The first heavy-hole miniband of a GaAs/AlGaAs superlattice with five layers in 11.7 nm

At zero in-plane momentum, a heavy hole's envelope u(z) has H = −(d/dz) p (d/dz) + V, with p = (38.1/m) meV nm² for a relative mass m. These model layers repeat without end:

layer | material | d (nm) | V (meV) | m
1 | Al0.2Ga0.8As | 1.2 | 100 | 0.37
2 | GaAs | 4 | 0 | 0.35
3 | Al0.1Ga0.9As | 1.5 | 50 | 0.36
4 | Al0.2Ga0.8As | 1 | 100 | 0.37
5 | GaAs | 4 | 0 | 0.35

Enclose miniband 1 for all Bloch vectors, in meV.

All bounds are rounded outwards (lower ones down, upper ones up). Widths, gaps and percentages come from the printed bounds.

A free (Neumann) cut lets u jump, so it can only lower the levels. A hard (Dirichlet) one forces u = 0, and can only raise them. Neither leaves any dependence on the Bloch vector. Cutting all five interfaces leaves boxes with levels V + p(jπ/d)², from j = 0 if free and j = 1 if hard. Here p ≈ 102.97, 108.857, 105.8, 102.97, 108.857 and pπ²/d² ≈ 706, 67.1, 464, 1016, 67.1. Rounded outwards, the free levels start 0, 0 and the hard ones 68, 68.

Cutting through the middles of layers 1 and 4 leaves two wells.

between layers | lowest free levels ≥ | lowest hard levels ≤
1 and 4 | 18.5 | 30.6, 115.8
4 and 1 | 16.6, 78.3 | 42.0

Sorted, these put miniband 1 in [16.6, 30.6] and miniband 2 above 18.5, which doesn't separate them.

Each level is certified by a count. A layer's solution with end values u and w gives ⟨H − E⟩ = a(u² + w²) − 2buw, where q = √(|E − V|/p), a = pq cot qd and b = pq/sin qd (hyperbolic if E < V). Adding these forms gives an exact Schur complement, a cyclic matrix in which neighbouring interfaces couple by −b (the last by +b if u is antiperiodic). So the levels below E number Σ ⌊qd/π⌋, over layers with E > V, plus that matrix's negative pivots (Wittrick–Williams).

By Floquet theory the bottom of miniband 1 is the first periodic level. At E = 18.2, with p and q unrounded in the later columns:

layer | E − V | q | qd | a | b
1 | −81.8 | 0.8913 | 1.070 | 116.28 | 71.40
2 | 18.2 | 0.4089 | 1.636 | −2.89 | 44.60
3 | −31.8 | 0.5482 | 0.822 | 85.78 | 63.19
4 | −81.8 | 0.8913 | 0.891 | 128.90 | 90.51
5 | 18.2 | 0.4089 | 1.636 | −2.89 | 44.60

From the interface before layer 1, the diagonal is 113.39, 113.39, 82.89, 214.68, 126.01 and the corner entry −44.60. These rounded entries have pivots 113, 68.4, 53.8, 140, 1.4, of the same signs as the exact ones, so the count is 0 + 0 = 0 and the bottom is above 18.2.

The top of miniband 1 is the first antiperiodic level. At E = 22.5:

layer | E − V | q | qd | a | b
1 | −77.5 | 0.8675 | 1.041 | 114.78 | 72.07
2 | 22.5 | 0.4546 | 1.819 | −12.52 | 51.05
3 | −27.5 | 0.5097 | 0.765 | 83.80 | 64.12
4 | −77.5 | 0.8675 | 0.868 | 127.60 | 91.11
5 | 22.5 | 0.4546 | 1.819 | −12.52 | 51.05

From the interface before layer 1, the diagonal is 102.26, 102.26, 71.28, 211.40, 115.08 and the corner entry 51.05. These rounded entries have pivots 102, 51.5, 20.6, 12.2, −29.1, of the same signs as the exact ones, so the count is 0 + 1 = 1 and the top is below 22.5.

Bisecting on the same count gives the levels for each choice of cut:

cut at | bottom ≥ | top ≤ | excess over the last row's width | time
every interface | 0 | 68 | 1539% | –
every barrier | 16.6 | 30.6 | 237% | 0.1 s
middle of layer 1 only | 18.15 | 26.32 | 97% | 39 ms on average
middle of layer 2 only | 18.25 | 25.87 | 84% | –
middle of layer 3 only | 15.87 | 23.42 | 82% | –
middle of layer 4 only | 17.46 | 22.42 | 20% | –
middle of layer 5 only | 18.02 | 23.49 | 32% | –
no cut | 18.26 | 22.41 | – | 27 ms

The free cut in layer 4 loses about 0.80 at the bottom. Adding γu² just after it and subtracting γu² just before it changes nothing in the uncut crystal, but makes the bound 18.07 at γ = 12, 18.26 at γ = 24 and 17.24 at γ = 48 meV nm. These γ are chosen from the uncut crystal's edge state, as about half, once and twice its p(du/dz)/u ≈ 24.0 there.

With no cut, the bottom is also at most 18.27 and the top at least 22.40, so the width lies in [4.13, 4.15]. Miniband 2 starts in [26.95, 26.96], so the gap above lies in [4.54, 4.56].